Particular solutions in a notched heptagon

The vertices are A(0, 0), B(5, 0), C(7, 3), D(3, 4), E(1, 4), F(1, 2) and G(0, 2), anticlockwise. Enclose the lowest eigenvalues of the continuum −∇² with hard walls.

Bounds are rounded outwards (lower ones down, upper ones up), and the relative error ε is rounded up.

In polar coordinates about a corner, with θ = 0 on the next side and continuous across the polygon, write [ν] = J_ν(1.02r) sin νθ. If ν is a multiple of 180°/angle, this vanishes on both adjacent sides. The sum u of the terms below solves −∇²u = 1.02²u exactly, and is fitted to be small on the walls. Every fit starts from an accurate finite-element estimate of the level.

corner | angle | terms | r, θ at (3, 2) | value there
A | 90° | −3.35[2] − 2.26[4] | 3.606, 33.7° | −1.709
B | 123.69° | 1.23[1.455] − 0.45[2.911] | 2.828, 78.7° | 0.654
C | 70.35° | −1.62[2.559] | 4.123, 28.1° | −0.652
D | 165.96° | 0.2[1.085] + 1.22[2.169] + 0.48[3.254] | 2.000, 90.0° | −0.032
E | 90° | 3.52[2] − 2.62[4] | 2.828, 45.0° | 1.699
F | 270° | 0.9[2/3] − 0.99[4/3] − 1.61[2] + 1.29[8/3] + 0.76[10/3] − 1.32[4] | 2.000, 180.0° | 1.043
G | 90° | −0.5[2] | 3.000, 90.0° | 0

side | u at its midpoint, corner by corner | proved bound on its size along the side
AB | −0.1402 − 0.2082 − 0.2497 + 0.8434 − 0.2343 = 0.0110 | 0.019
BC | −0.126 − 0.219 + 0.482 − 0.155 + 0.022 = 0.004 | 0.035
CD | 0.410 + 0.114 + 0.662 − 1.148 − 0.017 = 0.021 | 0.030
DE | 0.242 − 0.194 − 0.039 − 0.225 + 0.241 = 0.025 | 0.027
EF | −0.6151 − 0.0714 + 0.0819 + 0.4953 + 0.1089 = −0.0004 | 0.014
FG | −0.5152 + 0.0089 + 0.3163 + 0.7318 − 0.5331 = 0.0087 | 0.016
GA | −0.009 + 0.473 + 0.485 − 0.608 − 0.320 = 0.021 | 0.023

On the disc of radius 1.9 about (3, 2), the angular mean of u is 1.003 J₀(1.02r), whose square integrates to 1.003²π×1.9²(J₀² + J₁²), with J₀ = 0.260 and J₁ = 0.580 at the rim. So ‖u‖ ≥ 2.14. Then ε = (wall maximum)√area/‖u‖ ≤ 0.035√21/2.14 ≤ 0.075, and Moler–Payne puts a level between 1.02²/(1 ± ε), in [0.96, 1.13]. It is λ₁, since finite elements prove λ₂ ≥ 2.13. Longer sums, with the wavenumber refitted, give:

terms | relative error ε | lower | upper | time
24 | 0.0035 | 1.0477 | 1.0551 | 0.3 s
32 | 0.00031 | 1.05112 | 1.05178 | 0.4 s
40 | 0.00012 | 1.05132 | 1.05158 | 0.3 s
48 | 2.0×10⁻⁵ | 1.051430 | 1.051473 | 0.4 s

With one corner left out and all 40 terms placed at the others, ε is 0.31 without F (ν = 2/3), 0.017 without D (ν = 1.085), 0.016 without B (ν = 1.455), 0.00026 without C (ν = 2.559), 0.00019 without A (ν = 2), 0.00014 without G (ν = 2) and 0.00013 without E (ν = 2).

Higher levels are enclosed in the same way, and numbered by finite-element bounds on their neighbours.

level | the one before ≤ | the next ≥ | ε, 48 terms | enclosure
2 | 1.06 | 2.95 | 5.5×10⁻⁵ | 2.15689 to 2.15713
3 | 2.16 | 3.57 | 1.7×10⁻⁵ | 2.99285 to 2.99296
4 | 3.00 | 4.41 | 0.00011 | 3.63851 to 3.63932